Thermal correlation of the spin-½ transverse-field Ising antiferromagnet on the three-leg ladder at T = 6

The infinite three-leg ladder has sites A, B and C in each cell (x). The bonds are A–A(1), A–B, B–B(1), B–C, C–C(1) and their translates, where a bare letter means cell 0. Each site has Pauli matrices X, Y, Z, and H is the sum of XᵢXⱼ over bonds and −2 Zᵢ over sites. Bound ⟨X₁X₂⟩, where spin 1 is on A and spin 2 is on A(1), in any equilibrium state at temperature T = 6 that has all of H's symmetries.

Bounds are rounded outwards (lower ones down, upper ones up), unless marked "about". Gaps come from the printed numbers.

In equilibrium no local operator a can lower the free energy, which gives the energy–entropy balance ⟨a†[H,a]⟩/T ≥ ⟨a†a⟩ ln(⟨a†a⟩/⟨aa†⟩). The right side is convex, and so at least its tangent (1 + t)⟨a†a⟩ − c⟨aa†⟩ whenever c ≥ eᵗ.

Number the nearby sites 3 = A(−1), 4 = B, 5 = A(2), 6 = B(1). Then [H, X₁] = −4iY₁ and [H, Z₁] = −2iY₁X₂ − 2iY₁X₃ − 2iY₁X₄, and so on. Symmetry, with complex conjugation, reduces the averages needed below to m₁ = ⟨X₁X₂⟩, m₂ = ⟨Y₁Y₂⟩, m₃ = ⟨Z₁Z₂⟩, m₄ = ⟨Z₁⟩, m₅ = ⟨X₁X₄⟩, m₆ = ⟨X₂X₃⟩, m₇ = ⟨X₂X₄⟩, m₈ = ⟨Z₁X₂X₃⟩ and m₉ = ⟨Z₁X₂X₄⟩. Each inequality is scaled to whole numbers.

For a lower bound:
a = Z₂ − iX₁Y₂ − iY₁X₂ + Z₁ has ⟨a†a⟩ = 4 − 4m₁ + 4m₂ + 4m₃, ⟨aa†⟩ = 4 + 4m₁ − 4m₂ + 4m₃ and ⟨a†[H,a]⟩ = 8 − 16m₁ + 8m₂ + 8m₃ + 32m₄ − 8m₅ + 8m₆ + 8m₇, and with t = 1, c = 11/4 gives 13 + 49m₁ − 53m₂ + 13m₃ + 16m₄ − 4m₅ + 4m₆ + 4m₇ ≥ 0.
a = Z₂ − iX₁Y₂ + iY₁X₂ − Z₁ has ⟨a†a⟩ = 4 − 4m₁ − 4m₂ − 4m₃, ⟨aa†⟩ = 4 + 4m₁ + 4m₂ − 4m₃ and ⟨a†[H,a]⟩ = 8 − 16m₁ − 8m₂ − 8m₃ − 8m₅ + 8m₆ + 8m₇, and with t = 1, c = 11/4 gives 13 + 49m₁ + 53m₂ − 13m₃ − 4m₅ + 4m₆ + 4m₇ ≥ 0.
a = X₂ − iY₂ + X₁Z₂ has ⟨a†a⟩ = 3 − 2m₁ + 2m₄, ⟨aa†⟩ = 3 + 2m₁ − 2m₄ and ⟨a†[H,a]⟩ = 12 − 12m₁ − 4m₂ + 14m₄ − 4m₅ + 4m₆ + 4m₇ + 2m₈ + 2m₉, and with t = 3/2, c = 9/2 gives 24 + 36m₁ − 2m₂ − 35m₄ − 2m₅ + 2m₆ + 2m₇ + m₈ + m₉ ≥ 0.
The positive operator (1 − X₂X₄)(1 + X₁X₄) gives 1 − m₁ + m₅ − m₇ ≥ 0.
Added with weights 9, 9, 4, 77, these make 407 + 949m₁ − 8m₂ + 4m₄ − 3m₅ + 80m₆ + 3m₇ + 4m₈ + 4m₉ ≥ 0. As no m exceeds 1 in size, m₁ ≥ −513/949, about −0.541.

For an upper bound:
a = Z₂ + X₁X₂ + iX₁Y₂ + Z₁ has ⟨a†a⟩ = 4 + 2m₁ − 2m₂ + 2m₃ − 2m₄, ⟨aa†⟩ = 4 − 2m₁ + 2m₂ + 2m₃ + 2m₄ and ⟨a†[H,a]⟩ = −12 − 20m₁ + 12m₂ − 12m₃ + 20m₄ − 6m₅ − 4m₆ − 4m₇ + 4m₈ + 4m₉, and with t = 0, c = 1 gives −6 − 22m₁ + 18m₂ − 6m₃ + 22m₄ − 3m₅ − 2m₆ − 2m₇ + 2m₈ + 2m₉ ≥ 0.
a = Z₂ + iX₁Y₂ − iY₁X₂ − Z₁ has ⟨a†a⟩ = 4 + 4m₁ + 4m₂ − 4m₃, ⟨aa†⟩ = 4 − 4m₁ − 4m₂ − 4m₃ and ⟨a†[H,a]⟩ = −8 − 16m₁ − 8m₂ + 8m₃ − 8m₅ − 8m₆ − 8m₇, and with t = 1/4, c = 9/7 gives −25 − 269m₁ − 241m₂ + 25m₃ − 28m₅ − 28m₆ − 28m₇ ≥ 0.
a = −iY₂ − X₁Z₂ − iY₁ − Z₁X₂ has ⟨a†a⟩ = 4 + 4m₁ + 4m₂ − 4m₃, ⟨aa†⟩ = 4 − 4m₁ + 4m₂ + 4m₃ and ⟨a†[H,a]⟩ = −8 − 16m₁ − 8m₂ + 8m₃ − 8m₅ − 8m₆ − 8m₇, and with t = 1/4, c = 9/7 gives −25 − 269m₁ − 25m₂ + 241m₃ − 28m₅ − 28m₆ − 28m₇ ≥ 0.
a = X₂ − iY₂ − X₁Z₂ has ⟨a†a⟩ = 3 + 2m₁ + 2m₄, ⟨aa†⟩ = 3 − 2m₁ − 2m₄ and ⟨a†[H,a]⟩ = 4 − 4m₁ + 4m₂ + 10m₄ − 4m₅ − 4m₆ − 4m₇ − 2m₈ − 2m₉, and with t = 1/2, c = 5/3 gives 7 − 42m₁ + 4m₂ − 28m₄ − 4m₅ − 4m₆ − 4m₇ − 2m₈ − 2m₉ ≥ 0.
The positive operator (1 + X₂X₄)(1 + X₁X₄) gives 1 + m₁ + m₅ + m₇ ≥ 0.
Added with weights 58, 5, 1, 45, 461, these make 278 − 4319m₁ − 6m₂ + 18m₃ + 16m₄ − 61m₅ − 464m₆ − 3m₇ + 26m₈ + 26m₉ ≥ 0. As no m exceeds 1 in size, m₁ ≤ 898/4319, about 0.208.

Imposing this for every a on k connected sites, at 12 equally spaced t up to ±1.1, with stationarity and positive density matrices on k + 1 sites, is a semidefinite program. Gaps are relative to the size of a 14-site cluster's uncertified −0.16.
k | shapes of k sites | unknown averages | m₁ ≥ | m₁ ≤ | gap | time
1 | 2 | 11 | −0.986 | 0.476 | 914% | 0.1 s
2 | 3 | 52 | −0.324 | −0.044 | 175% | 0.4 s
3 | 5 | 324 | −0.231 | −0.108 | 77% | 8 s

At k = 3, the range is [−0.800, 0.800] without the balance inequalities, [−0.646, −0.104] with only the negative t, [−0.238, −0.090] with only the positive t, and [−0.241, −0.102] with four t up to ±0.9. Leaving out stationarity gives [−0.253, −0.090]. At other temperatures, with the t spaced to suit, it is [−0.046, −0.038] at T = 24, [−0.099, −0.069] at T = 12, [−0.482, −0.136] at T = 3 and [−0.630, −0.142] at T = 3/2.